Order of two Bloch levels at Z in an orthorhombic lattice with space group Pmmm

A particle in the infinite continuum has H = −∇² + V, with

V = 0.1 C₁ − 0.2 C₂ − 0.2 C₃
C₁ = cos z
C₂ = cos y
C₃ = cos x cos y cos z

The coordinates are the phases bᵢ·r of the cell's reciprocal basis, so ∇² = ∂x² + 1.5∂y² + 0.5∂z², with energies in units of ħ²b₁²/2m. Reciprocal vectors G = (h, j, l) have integer entries, and |G|² = h² + 1.5j² + 0.5l².

At Bloch vector k = (0, 0, 1/2), sector A is even under (x, y, z) → (−x, y, z) and (x, −y, z), and odd under (−x, y, −z). Sector B is even under (−x, y, z), (x, −y, z) and (x, −y, −z). Bound their lowest levels, E_A and E_B, and Δ = E_B − E_A.

Bounds are rounded outwards (lower ones down, upper ones up). Percentages, and bounds on Δ for this V, come from the printed numbers.

Term by term, V ≥ v = −(0.1×1 + 0.2×1 + 0.2×1) = −0.5.

Sector A has symmetrized waves of kinetic energy 0.125, 1.125, 1.125, …, of which eleven are needed.

function | kinetic energy t | mean square
f₁ = sin(z/2) | 0.125 | 1/2
f₂ = cos x sin(z/2) | 1.125 | 1/4
f₃ = sin(3z/2) | 1.125 | 1/2
f₄ = cos y sin(z/2) | 1.625 | 1/4
f₅ = cos x sin(3z/2) | 2.125 | 1/4
f₆ = cos x cos y sin(z/2) | 2.625 | 1/8
f₇ = cos y sin(3z/2) | 2.625 | 1/4
f₈ = cos x cos y sin(3z/2) | 3.625 | 1/8
f₉ = cos 2y sin(z/2) | 6.125 | 1/4
f₁₀ = cos x cos 2y sin(z/2) | 7.125 | 1/8
f₁₁ = cos x cos 2y sin(3z/2) | 8.125 | 1/8

C₁f₁ = −(1/2) f₁ + (1/2) f₃
C₂f₁ = f₄
C₃f₁ = −(1/2) f₆ + (1/2) f₈
Vf₁ = −0.05 f₁ + 0.05 f₃ − 0.2 f₄ + 0.1 f₆ − 0.1 f₈
C₁f₄ = −(1/2) f₄ + (1/2) f₇
C₂f₄ = (1/2) f₁ + (1/2) f₉
C₃f₄ = −(1/4) f₂ + (1/4) f₅ − (1/4) f₁₀ + (1/4) f₁₁
Vf₄ = −0.1 f₁ + 0.05 f₂ − 0.05 f₄ − 0.05 f₅ + 0.05 f₇ − 0.1 f₉ + 0.05 f₁₀ − 0.05 f₁₁

So f₁ has energy θ = 0.125 − 0.05 = 0.075, and squared couplings (after normalization) w₃ = 0.05² = 0.0025, w₄ = 0.2²/2 = 0.02, w₆ = 0.1²/4 = 0.0025 and w₈ = 0.1²/4 = 0.0025. Orthogonal to f₁ and f₄, H ≥ t + v ≥ 1.125 − 0.5 = 0.625. So E = 0.0553 is a lower bound if the Schur complement of H − E on f₁ and f₄ is nonnegative. Each other function lowers that by at most the product of its couplings over t + v − E, which leaves 1/2 × [[a, b], [b, c]], with
a = 0.0197 − 0.0025/0.5697 − 0.0025/2.0697 − 0.0025/3.0697 ≥ 0.01328
c = 0.75985 − 0.00125/0.5697 − 0.00125/1.5697 − 0.00125/2.0697 − 0.005/5.5697 − 0.000625/6.5697 − 0.000625/7.5697 ≥ 0.75518
b = −0.1
As a > 0 and ac ≥ b², E_A ≥ 0.0553. From above, f₁ + u f₄ has energy (0.075 − 0.2 u + 0.7875 u²)/(1 + 0.5 u²), and u = 0.13 gives E_A ≤ 0.0618.

Sector B starts at t = 0.125, 1.125, 1.125, …, of which eleven are needed.

function | t | mean square
g₁ = cos(z/2) | 0.125 | 1/2
g₂ = cos x cos(z/2) | 1.125 | 1/4
g₃ = cos(3z/2) | 1.125 | 1/2
g₄ = cos y cos(z/2) | 1.625 | 1/4
g₅ = cos x cos(3z/2) | 2.125 | 1/4
g₆ = cos x cos y cos(z/2) | 2.625 | 1/8
g₇ = cos y cos(3z/2) | 2.625 | 1/4
g₈ = cos x cos y cos(3z/2) | 3.625 | 1/8
g₉ = cos 2y cos(z/2) | 6.125 | 1/4
g₁₀ = cos x cos 2y cos(z/2) | 7.125 | 1/8
g₁₁ = cos x cos 2y cos(3z/2) | 8.125 | 1/8

C₁g₁ = (1/2) g₁ + (1/2) g₃
C₂g₁ = g₄
C₃g₁ = (1/2) g₆ + (1/2) g₈
Vg₁ = 0.05 g₁ + 0.05 g₃ − 0.2 g₄ − 0.1 g₆ − 0.1 g₈
C₁g₄ = (1/2) g₄ + (1/2) g₇
C₂g₄ = (1/2) g₁ + (1/2) g₉
C₃g₄ = (1/4) g₂ + (1/4) g₅ + (1/4) g₁₀ + (1/4) g₁₁
Vg₄ = −0.1 g₁ − 0.05 g₂ + 0.05 g₄ − 0.05 g₅ + 0.05 g₇ − 0.1 g₉ − 0.05 g₁₀ − 0.05 g₁₁

Here θ = 0.125 + 0.05 = 0.175, and w₃ = 0.05² = 0.0025, w₄ = 0.2²/2 = 0.02, w₆ = 0.1²/4 = 0.0025 and w₈ = 0.1²/4 = 0.0025. Keeping g₁ and g₄, with E = 0.1543 below 1.125 − 0.5:
a = 0.0207 − 0.0025/0.4707 − 0.0025/1.9707 − 0.0025/2.9707 ≥ 0.01327
c = 0.76035 − 0.00125/0.4707 − 0.00125/1.4707 − 0.00125/1.9707 − 0.005/5.4707 − 0.000625/6.4707 − 0.000625/7.4707 ≥ 0.75511
b = −0.1
As a > 0 and ac ≥ b², E_B ≥ 0.1543. From above, g₁ + u g₄ has energy (0.175 − 0.2 u + 0.8375 u²)/(1 + 0.5 u²), and u = 0.13 gives E_B ≤ 0.1618.

So far 0.0925 ≤ Δ ≤ 0.1065, which already puts A lower. Now let P project on a sector's n functions of least kinetic energy, listed above or not. Ritz's upper bound ignores the rest. Schur's lower bound keeps the couplings to them, but lowers V to −0.5 among them. Aronszajn's lowers W = V + 0.5 ≥ 0 to WP(PWP)⁻¹PW, and also bounds the second level, which Temple's inequality needs.

sector | n | Ritz (upper) | Schur | Aronszajn | Temple | (upper − best lower)/splitting | time
A | 1 | 0.075 | 0.050 | 0.051 | 0.024 | 24% | 5 ms
A | 3 | 0.073 | 0.051 | 0.052 | 0.046 | 21% | 5 ms
A | 7 | 0.05826 | 0.05737 | 0.05739 | 0.05546 | 0.87% | 5 ms
A | 17 | 0.0574970 | 0.0574886 | 0.0574887 | 0.0574387 | 0.0083% | 6 ms
A | 39 | 0.05748916 | 0.05748914 | 0.05748914 | 0.05748892 | 2.0×10⁻⁵% | 8 ms
B | 1 | 0.175 | 0.147 | 0.148 | 0.113 | 27% | 5 ms
B | 3 | 0.173 | 0.149 | 0.150 | 0.145 | 23% | 4 ms
B | 7 | 0.15822 | 0.15737 | 0.15738 | 0.15552 | 0.84% | 5 ms
B | 17 | 0.1574965 | 0.1574893 | 0.1574894 | 0.1574447 | 0.0071% | 5 ms
B | 39 | 0.15748996 | 0.15748993 | 0.15748993 | 0.15748972 | 3.0×10⁻⁵% | 8 ms

Hence 0.10000077 ≤ Δ ≤ 0.10000082, and A is lower. Among all the levels at this k (uncertified), E_A is band 1 and E_B is band 2.

First-order perturbation theory gives Δ = 0.1. Second order gives 0.075 − 0.0025/1 − 0.02/1.5 − 0.0025/2.5 − 0.0025/3.5 ≈ 0.057452 for A, which is provably too low, by about 0.037% of |Δ|. For B it gives 0.175 − 0.0025/1 − 0.02/1.5 − 0.0025/2.5 − 0.0025/3.5 ≈ 0.157452, which is provably too low, by about 0.038% of |Δ|.

With λV in place of V, second order predicts Δ ≈ 0.1 λ.

λ | predicted | certified Δ
−1 | −0.100 | [−0.101, −0.100]
0.25 | 0.0250 | [0.0249, 0.0250]
0.5 | 0.0500 | [0.0499, 0.0500]
1 | 0.100 | [0.100, 0.101]
2 | 0.200 | [0.200, 0.201]
4 | 0.400 | [0.408, 0.409]